Two electrons on a sphere, between two solvable couplings

Two electrons on the surface of a sphere in ℝ³ have H = −½(∇₁² + ∇₂²) + V, with V = 5/r along the chord r, for unit radius. For a radius of 5 bohr the energy is E/25 hartree. E is the lowest level of symmetry ³Pᵉ, whose states are functions of r times x₁y₂ − x₂y₁.

Bounds are rounded outwards (lower ones down, upper ones up), and λ's fraction of the way between the solvable couplings is rounded down. Relative errors come from the printed numbers.

Write the state as f(r) times the free state with orbital momenta 1 and 1. On f, H = 2 + K + V, and means ⟨…⟩ have the weight r³(4 − r²) on [0, 2]. Here Krᵏ = ¼k(k + 6) rᵏ − k(k + 2) rᵏ⁻². With V = λ/r and ε = E − 2, f = Σcₖrᵏ needs k(k + 2)cₖ = λcₖ₋₁ + [¼(k − 2)(k + 4) − ε]cₖ₋₂, with c₀ = 1.

To end at degree 1 the series needs ε = 7/4, and then c₁ = (1/3)λ and c₂ = −7/32 + (1/24)λ². The largest zero of c₂, λ² = 21/4, λ ≈ 2.291288, gives the nodeless ground state f ≈ 1 + 0.7638r.

To end at degree 2 the series needs ε = 4, and then c₁ = (1/3)λ, c₂ = −1/2 + (1/24)λ² and c₃ = −(1/12)λ + (1/360)λ³. The largest zero of c₃, λ² = 30, λ ≈ 5.477226, gives likewise f ≈ 1 + 1.826r + 0.7500r².

ε(λ) is concave, being a minimum of linear functions, and λ = 5 lies at least 0.85020 of the way from 2.291288 to 5.477226, so ε ≥ 7/4 + 0.85020 × 9/4 ≥ 3.6629. The two exact states, used as trial states, give the tangents 7/4 + 2.708712 × 0.733892 ≤ 3.7380 and 4 − 0.477226 × 0.683799 ≤ 3.6737, whose slopes are their means of 1/r.

At λ = 5 itself, take ε = 3.54, the best from a scan, and stop at degree 2, working with exact coefficients and rounding only for display:
f ≈ 1 + (5/3)r + 0.59917r²
(K + V − 3.54)f ≈ 0.01250r + 0.2756r².
Both are positive, so Barta gives ε ≥ 3.54.

⟨Krᵏ⟩ = 0 and ⟨r⟩ = 48/35 give ⟨r²⟩ = 2, ⟨r³⟩ = 64/21 and ⟨r⁴⟩ = 24/5. So Barta's unrounded f has ⟨f²⟩ ≈ 21.334, mean 3.54 + 0.1324435 and variance 0.0005495. The series ends at degree 3 with one change of sign at λ ≈ 3.006, where the second level is therefore at least 27/4, and it rises with λ, so Temple subtracts 0.0005495/(27/4 − 3.6724435).

Against the estimate ε ≈ 3.67233079 from 14 powers:
method | ε | relative error
chord | ≥ 3.6629 | 0.26%
series of degree 2 | ≥ 3.54 | 3.6%
Temple | ≥ 3.672264 | 0.0018%
better tangent | ≤ 3.6737 | 0.037%
mean of Barta's f | ≤ 3.67245 | 0.0032%
Hence 5.672264 ≤ E ≤ 5.67245.